Zero-range trimers of two identical ³⁹K bosons and one ¹⁶⁸Er atom

Two identical ³⁹K bosons and one ¹⁶⁸Er atom are at rest in the continuum, with orbital angular momentum L = 0. Units are such that ħ²/2m = 1 and 13/56. The ³⁹K–¹⁶⁸Er and ³⁹K–³⁹K pairs have zero-range s-wave forces, which act only while the third particle's wave number q is below Λ = 1. The scattering length is a₁ = −30, −200, −3000, ∞, 5000, 300 or 20 for the first, with a₂ = 200. Enclose the trimers' energies E = −B.

Bounds and ranges are rounded outwards (lower ends down, upper ends up), with λ and each entry of Schur's maximum rounded up. Percentage excesses come from the printed bounds.

Counting levels. Below the dimer threshold, the number of levels under −B equals the number of eigenvalues above 1 of the Skorniakov–Ter-Martirosian kernel K(q, q′) on 0 < q < Λ (Birman–Schwinger). With k = ħ²/2m, a pair ij and its spectator l have kinetic energy κp² + νq², where κ = kᵢ + kⱼ and ν = kₗ + kᵢkⱼ/κ, and d(q) is the pair's inverse scattering amplitude. Passing a particle k from a pair κ to a pair κ′ contributes w/(π sin φ) times the Legendre function Q₀(z) = artanh(1/z), where sin φ = k/√(κκ′) and w counts the exchanges:
³⁹K–¹⁶⁸Er has κ = 69/56 and ν = 82/69, so d₁(q) = √(0.9645q² + (56/69)B) − 1/a₁;
³⁹K–³⁹K has κ = 2 and ν = 41/56, so d₂(q) = √((41/112)q² + (1/2)B) − 1/a₂;
w = 1 and sin φ ≈ 0.1884 give K₁₁ ≈ 1.689 Q₀[((69/56)q² + (69/56)q′² + B)/((13/28)qq′)]/√(d₁(q) d₁(q′));
w = √2 and sin φ ≈ 0.6370 give K₁₂ ≈ 0.7067 Q₀[(2q² + (69/56)q′² + B)/(2qq′)]/√(d₁(q) d₂(q′)).
K is symmetric, and its other blocks vanish. These decimals are rounded, and everything is calculated from the unrounded κ, ν and sin φ.

Scale invariance. At B = 1/a = 0 and without the cut-off, each block multiplies q^(is − 1/2) by 2w sinh(φs)/[s sin 2φ cosh(πs/2)], with q measured in units of √κ. At s = 0 these form the matrix [1.0244, 1.9890; 1.9890, 0], whose top eigenvalue is at most λ = 2.567. It falls to 1 at s₀ ∈ [1.06272, 1.06273], so when every a is infinite there is an Efimov tower, with energy ratios tending to exp(2π/s₀) ≈ 369.6. Since Q₀ is positive and falls as B grows, Schur's test rules out levels below −B if d(q) ≥ λq√(ν/κ) for all q < Λ. Take a₁ = ∞, where the threshold is at B ≈ 5.000×10⁻⁵. The worst q is Λ, so B ≤ max of κ(λΛ√(ν/κ) + 1/a)² − νΛ², that is of 6.65 and 4.13.

Sharper tests. A trace of K² or K⁴ below 1 also excludes levels. For two-sided bounds, K is interpolated at n Gauss points on each of about 5 panels (more at shallower depths). Analyticity bounds the error in the Hilbert–Schmidt norm by a δ ∝ 3⁻ⁿ, and no eigenvalue moves by more. For the lowest level:
test | B ≥ | B ≤ | its excess over the best lower bound | time
Schur's test | – | 6.65 | 11703% | <0.01 s
tr K² < 1 | – | 0.0998 | 77% | 0.06 s
tr K⁴ < 1 | – | 0.0634 | 13% | 0.06 s
n = 7, δ ≈ 0.12 | 0.030 | 0.10 | 77% | 0.06 s
n = 10, δ ≈ 0.0043 | 0.0551 | 0.0576 | 2.2% | 0.06 s
n = 14, δ ≈ 5.4×10⁻⁵ | 0.056326 | 0.056357 | 0.028% | 0.08 s
n = 19, δ ≈ 2.2×10⁻⁷ | 0.05634143 | 0.05634168 | 0.00044% | 0.1 s
At that level K's largest eigenvalues in size are about 1.000, −0.603, 0.188, −0.120 and 0.037; all but the 1 are slack in the traces. The leading eigenvector is 62% ³⁹K–¹⁶⁸Er and 38% ³⁹K–³⁹K. As the depth below threshold shrinks, the three highest eigenvalues rise (uncertified; the trace runs over all, unrounded):
depth | first | second | third | tr K²
6 | 0.0381 | 0.00014 | 7.5×10⁻⁷ | 0.001979
0.6 | 0.3580 | 0.0191 | 0.00127 | 0.1742
0.06 | 0.9834 | 0.1811 | 0.0347 | 1.366
0.006 | 1.490 | 0.4904 | 0.1528 | 3.412
0.0006 | 1.829 | 0.8318 | 0.3408 | 5.774
6×10⁻⁶ | 2.199 | 1.308 | 0.6669 | 10.22
6×10⁻⁸ | 2.276 | 1.396 | 0.7250 | 11.40

The spectrum, with n = 19 (14 for the last column) and up to five levels. Depths are measured from the threshold.
a₁ | threshold B | depths of the levels | any other is shallower than
−30 | 5.000×10⁻⁵ | [0.04655, 0.04656] | 5×10⁻⁹
−200 | 5.000×10⁻⁵ | [0.05476, 0.05477]; [0.0001067, 0.0001068] | 5×10⁻⁹
−3000 | 5.000×10⁻⁵ | [0.05618, 0.05619]; [0.0001725, 0.0001726] | 5×10⁻⁹
∞ | 5.000×10⁻⁵ | [0.05629, 0.05630]; [0.0001780, 0.0001781] | 5×10⁻⁹
5000 | 5.000×10⁻⁵ | [0.05635, 0.05636]; [0.0001813, 0.0001814] | 5×10⁻⁹
300 | 5.000×10⁻⁵ | [0.05732, 0.05733]; [0.0002394, 0.0002396] | 5×10⁻⁹
20 | 0.003080 | [0.07000, 0.07001]; [3.497×10⁻⁵, 3.498×10⁻⁵] | 3×10⁻⁷